Building a superpotential for the Cornell potential for bottomonium, one function at a time

In the continuum in three dimensions, H = −0.2∇² + V(r), in GeV and GeV⁻¹, for two quarks of mass 5, with V(r) = −0.25/r + 0.15r. Bound the lowest level E with ℓ = 0 and with ℓ = 1 by factorizing H. Errors are relative to the kinetic energy.

Bounds are rounded outwards (lower ones down, upper ones up). Errors come from the printed numbers, unless stated otherwise.

For ℓ = 0 and any φ(r), let A = d/dr − 1/r + φ. On reduced radial functions H = 0.2A†A + L, where L = V + 0.2(φ′ + 2φ/r − φ²), so E ≥ inf L (Barta), as A†A ≥ 0. If the solution of Au = 0 has a finite norm and energy, it gives the upper bound ⟨L⟩. Maximizing inf L is a convex problem. Of 32 candidate terms, each step adds the one that does best and can be rounded and proved in interval arithmetic, with near ties going to the shorter formula. A few of the others, picked by rank, are compared with it, using unrounded and uncertified optima. The tables give each step's bounds, L at a few radii, and the time to round and prove the lower bound. Errors are measured from the middle of the node count's interval.

1. Alone, √(1 + r) leaves an error of 5.6%. Using a constant instead would make it 4.8 times as large, and using 1/(5 + r) instead would make it 7.4 times as large. With φ = 0.7√(1 + r), L = −0.25/r − 0.098 + 0.052r + 0.28√(1 + r)/r + 0.07/√(1 + r) ≥ 0.149, tightest at r ≈ 1.1. Here u = r exp(−7(1 + r)^(3/2)/15).
2. Adding r/√(25 + r²) removes 98% of the error. That gain would be 90% as large with r/(25 + r²), 79% with √(5 + r) and under 1% with 1/r. With φ = 0.625√(1 + r) + 0.466r/√(25 + r²), L = −0.25/r − 0.078125 + 0.071875r + 0.25√(1 + r)/r + 0.0625/√(1 + r) − 0.1165r√(1 + r)/√(25 + r²) + 0.2796/√(25 + r²) − 0.0434312r²/(25 + r²) − 0.0932r²/(25 + r²)^(3/2) ≥ 0.16163, tightest at r ≈ 1.2. Here u = r exp(−5(1 + r)^(3/2)/12 − 0.466√(25 + r²)).
3. Adding r e^(−0.04r²) removes 59% of the error. That gain would be 92% as large with r/(25 + r²), 79% with 1/(0.5 + r) and 69% with a constant. With φ = 0.625√(1 + r) + 0.55r/√(25 + r²) − 0.01692r e^(−0.04r²), φ′ = 0.3125/√(1 + r) + 13.75/(25 + r²)^(3/2) + 0.0006768(2r² − 25)e^(−0.04r²) and L ≥ 0.16181, tightest at r ≈ 0.87 and 2.2.
4. Adding r e^(−4r²) removes 54% of the error. That gain would be 40% as large with r/(0.25 + r²). With φ = 0.625√(1 + r) + 0.56r/√(25 + r²) − 0.01912r e^(−0.04r²) − 0.0027r e^(−4r²), φ′ = 0.3125/√(1 + r) + 14/(25 + r²)^(3/2) + 0.0007648(2r² − 25)e^(−0.04r²) + 0.0027(8r² − 1)e^(−4r²) and L ≥ 0.161878, tightest at r ≈ 0.33, 1.0 and 2.3.

A validated node count gives 0.161936873 < E < 0.161936874, with a kinetic energy near 0.230.
step | lower | error | upper | error | L(0.2) | L(0.65) | L(1.2) | L(2) | L(3) | time
1 | 0.149 | 5.6% | 0.16227 | 0.14% | 0.260 | 0.159 | 0.149 | 0.164 | 0.196 | 8 ms
2 | 0.16163 | 0.13% | 0.1619386 | 0.00075% | 0.16329 | 0.16181 | 0.16163 | 0.16182 | 0.16443 | 40 ms
3 | 0.16181 | 0.055% | 0.16193699 | 0.000051% | 0.16323 | 0.16188 | 0.16186 | 0.16183 | 0.16226 | 60 ms
4 | 0.161878 | 0.026% | 0.161936938 | 0.000028% | 0.162023 | 0.161971 | 0.161894 | 0.161908 | 0.162180 | 0.1 s

Refitting without one term multiplies the final unrounded error by ∞ (√(1 + r)), 29 (r/√(25 + r²)), 5.2 (r e^(−0.04r²)) and 2.2 (r e^(−4r²)).

For ℓ = 1, L = V + 0.2(φ′ + 4φ/r − φ²).

1. Alone, √(0.5 + r) leaves an error of 7.0%. Using a constant instead would make it 3.7 times as large, and using 1/(5 + r) instead would make it 5.6 times as large. With φ = 0.65√(0.5 + r), L = −0.25/r − 0.04225 + 0.0655r + 0.52√(0.5 + r)/r + 0.065/√(0.5 + r) ≥ 0.415, tightest at r ≈ 2.1. Here u = r² exp(−13(0.5 + r)^(3/2)/30).
2. Adding r/√(25 + r²) removes 89% of the error. That gain would be 99% as large with r e^(−r). With φ = 0.442√(0.5 + r) + 0.83r/√(25 + r²), L = −0.25/r − 0.0195364 + 0.1109272r + 0.3536√(0.5 + r)/r + 0.0442/√(0.5 + r) − 0.146744r√(0.5 + r)/√(25 + r²) + 0.83/√(25 + r²) − 0.13778r²/(25 + r²) − 0.166r²/(25 + r²)^(3/2) ≥ 0.4294, tightest at r ≈ 2.2. Here u = r² exp(−221(0.5 + r)^(3/2)/750 − 0.83√(25 + r²)).
3. Adding r e^(−0.04r²) removes 88% of the error. That gain would be 90% as large with r/(25 + r²). With φ = 0.444√(0.5 + r) + 1.04r/√(25 + r²) − 0.04574r e^(−0.04r²), φ′ = 0.222/√(0.5 + r) + 26/(25 + r²)^(3/2) + 0.0018296(2r² − 25)e^(−0.04r²) and L ≥ 0.43092, tightest at r ≈ 1.4 and 3.1.

A validated node count gives 0.431129107 < E < 0.431129109, with a kinetic energy near 0.232.
step | lower | error | upper | error | L(0.6) | L(1.4) | L(2.1) | L(3) | L(5) | time
1 | 0.415 | 7.0% | 0.43187 | 0.32% | 0.551 | 0.430 | 0.416 | 0.430 | 0.507 | 10 ms
2 | 0.4294 | 0.75% | 0.431174 | 0.019% | 0.4347 | 0.4304 | 0.4295 | 0.4311 | 0.4632 | 40 ms
3 | 0.43092 | 0.090% | 0.43112956 | 0.00019% | 0.43438 | 0.43093 | 0.43106 | 0.43093 | 0.43488 | 60 ms

At step 3 the dual optimum (uncertified), the lowest-energy distribution that these terms can't rule out, puts probabilities 0.53 and 0.47 at r ≈ 1.43 and 3.08. Its ⟨r⟩ ≈ 2.21 and ⟨V⟩ ≈ 0.200 compare with the true 2.21 and 0.200.

These factorizations alone put the excitation energy between 0.26898 and 0.26926.